7 repelling beads joined by 10 springs

Classical beads a to g move in three dimensions. Each of the springs ab, ae, bc, bf, cd, cg, de, df, ef, fg has the energy r²/2, and each of the 21 pairs of beads adds 1/r, r being their distance. Springs can cross. Enclose the lowest energy E₀.

Bounds are rounded outwards (lower ones down, upper ones up), the best c down, and energies in other dimensions up. Gaps come from the printed bounds.

For any w > 0, 1/r ≥ m(w) − wr²/2 with m = (3/2)w^(1/3), and equality at w = 1/r³. Giving each pair a weight w leaves Σ m(w) plus a quadratic form in the positions, with the matrix Ω = L − L(w), where L is the springs' graph Laplacian and L(w) that of the weights. So Ω ⪰ 0 proves E₀ ≥ Σ m(w).

Equal weights. The degrees are 2, 3, 3, 3, 3, 4, 2, and det(λ − L) = λ(λ⁶ − 20λ⁵ + 160λ⁴ − 654λ³ + 1437λ² − 1604λ + 707). Its lowest nonzero root, 1.3274, must cover the eigenvalue 7w of L(w), so w = 0.1896 (rounded down) and E₀ ≥ 18.09.

Paths. There are 10, 10, 1 pairs at graph distances D = 1, 2, 3. Try w = c/D³. By Cauchy–Schwarz a pair's r² is at most D times the sum of r² along a shortest path, so it loads each spring there by c/D², shared equally among such paths. The loads, divided by c, are
fg: 1 + (7/3)/4 + (2/3)/9 = 1.6574
bc bf: 1 + (7/3)/4 + (1/3)/9 = 1.6204
cd: 1 + (7/3)/4 = 1.5833
ab: 1 + 2/4 + (2/3)/9 = 1.5741
ae ef: 1 + 2/4 + (1/3)/9 = 1.537
de: 1 + 2/4 = 1.5
cg: 1 + (4/3)/4 + (1/3)/9 = 1.3704
df: 1 + (4/3)/4 = 1.3333
Loads up to 1 keep Ω ⪰ 0, so c ≈ 0.6034. The unrounded c gives m ≈ 1.2675, 0.6338, 0.4225 and E₀ ≥ 19.43. Testing Ω directly allows c = 0.6973, for 20.39.

Free weights. E is convex in the Gram matrix of the beads, so its minimum in 6 dimensions is easy to find, and its unrounded distances give the best w, here rounded down.
pairs | D | r | w | m
ab | 1 | 1.227 | 0.541 | 1.2222
ae | 1 | 1.198 | 0.581 | 1.2517
bc | 1 | 1.262 | 0.497 | 1.1882
bf | 1 | 1.212 | 0.562 | 1.2379
cd | 1 | 1.252 | 0.509 | 1.1977
cg | 1 | 1.136 | 0.682 | 1.3203
de | 1 | 1.165 | 0.632 | 1.2873
df | 1 | 1.061 | 0.837 | 1.4136
ef | 1 | 1.173 | 0.619 | 1.2784
fg | 1 | 1.255 | 0.505 | 1.1945
ac | 2 | 2.312 | 0.0809 | 0.6487
ad | 2 | 2.031 | 0.119 | 0.7378
af | 2 | 1.783 | 0.176 | 0.8406
bd | 2 | 1.638 | 0.227 | 0.9150
be | 2 | 1.544 | 0.271 | 0.9707
bg | 2 | 1.845 | 0.159 | 0.8126
ce | 2 | 2.021 | 0.121 | 0.7419
cf | 2 | 1.295 | 0.46 | 1.1579
dg | 2 | 1.739 | 0.19 | 0.8623
eg | 2 | 2.388 | 0.0734 | 0.6280
ag | 3 | 2.862 | 0.0426 | 0.5239
Ω has the diagonal 0.46, 0.743, 0.65, 0.486, 0.703, 0.841, 0.348, and exact elimination finds only the positive pivots 0.460, 0.284, 0.009, 0.03, 0.01, 0.005. So E₀ ≥ 21.4312. Weights of 14 digits (<0.01 s) give 21.438944, and with the best of 150 descents in 3D,
21.438944 ≤ E₀ ≤ 21.438945.

Relative to the upper bound, the gap is 16% with equal weights, 9.4% with paths, 4.9% with the best c and under 0.0001% with free weights. The relaxed optimum spans 3 dimensions (numerically), with Σx² = 5.49, 1.91, 0.898 along its principal axes. The best energies found in 1D (25.3214) and in 2D (21.9101) obey the same bound.